Energy bounds for the spin-½ Heisenberg chain with Fibonacci bonds

An infinite chain has spins Sₙ of length ½ (ħ = 1). A bond of type A adds −2 Sₙ·Sₙ₊₁ to H, and one of type B adds Sₙ·Sₙ₊₁. The letters are those of the infinite word that A → AB, B → A generates. Bound the ground-state energy per site, e.

Bounds are rounded outwards (lower ones down, upper ones up). Gaps come from the printed bounds.

The word begins ABAABABAABAABABAABABAABA. The letter counts transform by [[1, 1], [1, 0]], with leading eigenvalue (1 + √5)/2, so A and B have frequencies (−1 + √5)/2 and (3 − √5)/2. Counting longer words in the substituted ones gives theirs likewise. Share each term equally among the windows of three spins that hold it. H is the sum of the windows' operators, so e is at least the mean of their lowest levels.

bonds | frequency | operator | lowest level
AA | −2 + √5 | −S₁·S₂ − S₂·S₃ | −0.5
AB | (3 − √5)/2 | −S₁·S₂ + 0.5 S₂·S₃ | (1 − 2√7)/8 ≈ −0.5364
BA | (3 − √5)/2 | 0.5 S₁·S₂ − S₂·S₃ | (1 − 2√7)/8 ≈ −0.5364

So e ≥ −0.5279.

On four spins equal shares give −0.5236. Shares may depend on the word, if they still add up along the chain. These optimized and rounded ones do better:

bonds | frequency | operator | lowest level
AAB | −2 + √5 | −0.5 S₁·S₂ − 1.5 S₂·S₃ + 0.5 S₃·S₄ | −0.7632
ABA | (3 − √5)/2 | 0 | 0
BAA | −2 + √5 | 0.5 S₁·S₂ − 1.5 S₂·S₃ − 0.5 S₃·S₄ | −0.7632
BAB | (7 − 3√5)/2 | 0.5 S₁·S₂ − 2 S₂·S₃ + 0.5 S₃·S₄ | (1 − 2√7)/4 ≈ −1.0729

So e ≥ −0.5169.

On five spins equal shares give −0.5116. These optimized and rounded ones do better:

bonds | frequency | operator | lowest level
AABA | −2 + √5 | −0.2 S₁·S₂ − 0.6 S₂·S₃ + 0.3 S₃·S₄ − 0.4 S₄·S₅ | −0.45293
ABAA | −2 + √5 | −0.4 S₁·S₂ + 0.3 S₂·S₃ − 0.6 S₃·S₄ − 0.2 S₄·S₅ | −0.45293
ABAB | (7 − 3√5)/2 | −0.4 S₁·S₂ + 0.4 S₂·S₃ − 0.6 S₃·S₄ + 0.1 S₄·S₅ | −0.50903
BAAB | −2 + √5 | 0.2 S₁·S₂ − 0.8 S₂·S₃ − 0.8 S₃·S₄ + 0.2 S₄·S₅ | −0.60376
BABA | (7 − 3√5)/2 | 0.1 S₁·S₂ − 0.6 S₂·S₃ + 0.4 S₃·S₄ − 0.4 S₄·S₅ | −0.50903

So e ≥ −0.5050.

From above, cut the chain into blocks in symmetrized ground states, so that cut bonds average to zero. For example, open blocks have ground energies −0.500 for A, −0.750 for B, −1.545 for AAB, −1.541 for ABA and −1.732 for BAB. Optimized cuts give e ≤ −0.309 for blocks of up to 2 spins, −0.397 for 4, −0.427 for 6, −0.444 for 8, −0.450 for 10, −0.457 for 12 and −0.461 for 14. With up to six, the main blocks are BAABA (33% of the spins), ABAAB (33%) and BAB (14%). After 15 substitutions A and B become blocks of 1597 and 987 spins that tile the chain with the frequencies of A and B. On them, matrix-product states of bond dimension 16 have energies of at most −773.08 and −477.72, so the mean energy over the mean length gives e ≤ −0.4840.

In the optimized lower bounds below, each window may pass to the next any operator on their common spins, which can beat the shares printed above. A gap is the distance to −0.4840, as a fraction of |e| ≈ 0.4840.

spins | words | equal shares | gap | optimized | gap | time
3 | 3 | −0.5279 | 9.1% | −0.5279 | 9.1% | 0.06 s
4 | 4 | −0.5236 | 8.2% | −0.5168 | 6.8% | 0.1 s
5 | 5 | −0.5116 | 5.7% | −0.505 | 4.3% | 0.2 s
6 | 6 | −0.509 | 5.2% | −0.4929 | 1.8% | 0.3 s
7 | 7 | −0.502 | 3.7% | −0.4890 | 1.0% | 0.5 s
8 | 8 | −0.501 | 3.5% | −0.4878 | 0.79% | 2 s

Hence −0.4878 ≤ e ≤ −0.4840. The lower bound comes from the optimized windows of eight spins in this table, by a separate certificate that is not printed.